Free energy of a sixteen-vertex model on the square lattice

Each edge of the infinite square lattice is empty (0) or carries a bond (1). A vertex has Boltzmann weight 1 with one bond, two bonds at a right angle or three bonds; 2 with two bonds in line; and is otherwise forbidden. Bound κ = lim Z^(1/N), where Z sums these weights on a rectangle of N vertices, with the outgoing edges free. The free energy per vertex is −kT ln κ.

Bounds are rounded outwards (lower ones down, upper ones up), and the gaps between them come from the printed numbers.

Let λₙ and μₙ be the growth factors of Z per row on an open strip and on a cylinder, with rows of n vertices. Building Z column by column instead uses a matrix S that is symmetric, because the weights are mirror symmetric. Rayleigh's principle for S, with half of a strip as trial vector, gives κ^(n−m) ≥ λₙ/λₘ for even m < n, and tr Sⁿ gives κⁿ ≤ μₙ for even n (Calkin–Wilf).

Each growth factor is the top eigenvalue of a transfer matrix T, in which a row stands for the n edges that lead to the next. Rows equivalent under spatial symmetry or exchanging 0 with 1 form one class. Entry (i, j) sums the weights of all rows of class j that can follow one of class i. Rows that are forbidden, or that nothing can follow, are left out.

With no vertices a row is one free edge, so λ₀ = 2.
Strip of 1, on 0 alone: λ₁ = 8.
Strip of 2, on 00, 01: T = [18 16; 16 14], so λ₂ = 16 + 2√65 ≈ 32.125.
Cylinder of 2, joined both ways round, on 00, 01: T = [10 8; 8 6], so μ₂ = 8 + 2√17 ≈ 16.246.
Strip of 3, on 000, 001, 010: T = [40 72 32; 36 64 28; 32 56 24] has the characteristic factor x² − 128x − 128, so λ₃ = 64 + 8√66 ≈ 128.99.
Cylinder of 3, on 000, 001: T = [22 54; 18 42], so μ₃ = 32 + 4√67 ≈ 64.741.
Strip of 4, on 0000, 0001, 0010, 0011, 0101, 0110: T = [90 160 144 80 64 72; 80 142 128 72 56 64; 72 128 110 64 48 56; 80 144 128 74 56 64; 64 112 96 56 42 48; 72 128 112 64 48 58] maps (19, 17, 15, 17, 13, 15) to (9862, 8766, 7746, 8834, 6778, 7806), so 8766/17 ≤ λ₄ ≤ 6778/13. Numerically, λ₄ ≈ 517.95.
Cylinder of 4, on 0000, 0001, 0011, 0101: T = [50 160 80 32; 40 126 64 24; 40 128 66 24; 32 96 48 18] has the characteristic factor x² − 260x + 4, so μ₄ = 130 + 16√66 ≈ 259.98.
Strip of 5, on 00000, 00001, 00010, 00011, 00100, 00101, 00110, 01001, 01010, 01110: T = [204 360 320 352 164 288 320 288 128 160; 180 316 288 320 144 252 288 256 112 140; 160 288 244 284 128 224 252 220 96 128; 176 320 284 328 144 256 292 256 112 144; 164 288 256 288 124 216 256 224 96 128; 144 252 224 256 108 188 224 192 84 112; 160 288 252 292 128 224 260 228 96 128; 144 256 220 256 112 192 228 200 80 112; 128 224 192 224 96 168 192 160 76 100; 160 280 256 288 128 224 256 224 100 124] maps (10, 9, 8, 9, 8, 7, 8, 7, 6, 8) to (20960, 18632, 16448, 18760, 16592, 14520, 16704, 14648, 12704, 16560), so 16448/8 ≤ λ₅ ≤ 12704/6. Numerically, λ₅ ≈ 2079.8.
Cylinder of 6, on 000000, 000001, 000011, 000101, 000111, 001001, 001011, 010101: T = [262 1224 1176 960 576 492 960 128; 204 958 952 744 472 380 752 96; 196 952 978 752 488 388 776 96; 160 744 752 578 380 280 568 76; 192 944 976 760 490 384 776 100; 164 760 776 560 384 302 592 64; 160 752 776 568 388 296 590 68; 128 576 576 456 300 192 408 66] maps (57, 45, 46, 35, 46, 36, 36, 27) to (239934, 189626, 192264, 147482, 191920, 150420, 150116, 112854), so 150116/36 ≤ μ₆ ≤ 189626/45. Numerically, μ₆ ≈ 4191.5.

Each eigenvalue lies between a Rayleigh quotient and the largest ratio (Tv)ᵢ/vᵢ of a positive vector (Collatz–Wielandt), and what follows uses those enclosures unrounded, or the exact values. The table takes the best m, and gives the least gap so far in ln κ over the estimated entropy, Δ ≈ 1.21 per vertex.
n | m | κ ≥ | κ ≤ | gap/Δ | time
1 | 0 | 4.0000 | – | – | <0.01 s
2 | 0 | 4.0077 | 4.0307 | 0.47% | <0.01 s
3 | 2 | 4.0153 | – | 0.32% | <0.01 s
4 | 2 | 4.015386 | 4.015475 | 0.0018% | <0.01 s
5 | 4 | 4.015387 | – | 0.0018% | <0.01 s
6 | 4 | 4.01538753 | 4.01538828 | 1.5×10⁻⁵% | <0.01 s
7 | 6 | 4.01538753 | – | 1.5×10⁻⁵% | <0.01 s
8 | 6 | 4.0153875396 | 4.0153875471 | 1.5×10⁻⁷% | <0.01 s

Parity matters here: λ₂/λ₁ = 4.01556 exceeds κ and μ₃^(1/3) = 4.01538680 is below κ.

Altogether 1.3901338656 ≤ ln κ ≤ 1.3901338676. With all weights raised to the powers 1 ∓ 0.0001, μ₈ gives κ ≤ 4.0153147846 and κ ≤ 4.0154603152. As ln κ is convex in that power, chords to κ ≥ 4.0153875396 bound its slope, the mean log weight per vertex: 0.181192 ≤ ⟨ln w⟩ ≤ 0.181241. So the entropy has 1.208892 ≤ ln κ − ⟨ln w⟩ ≤ 1.208942.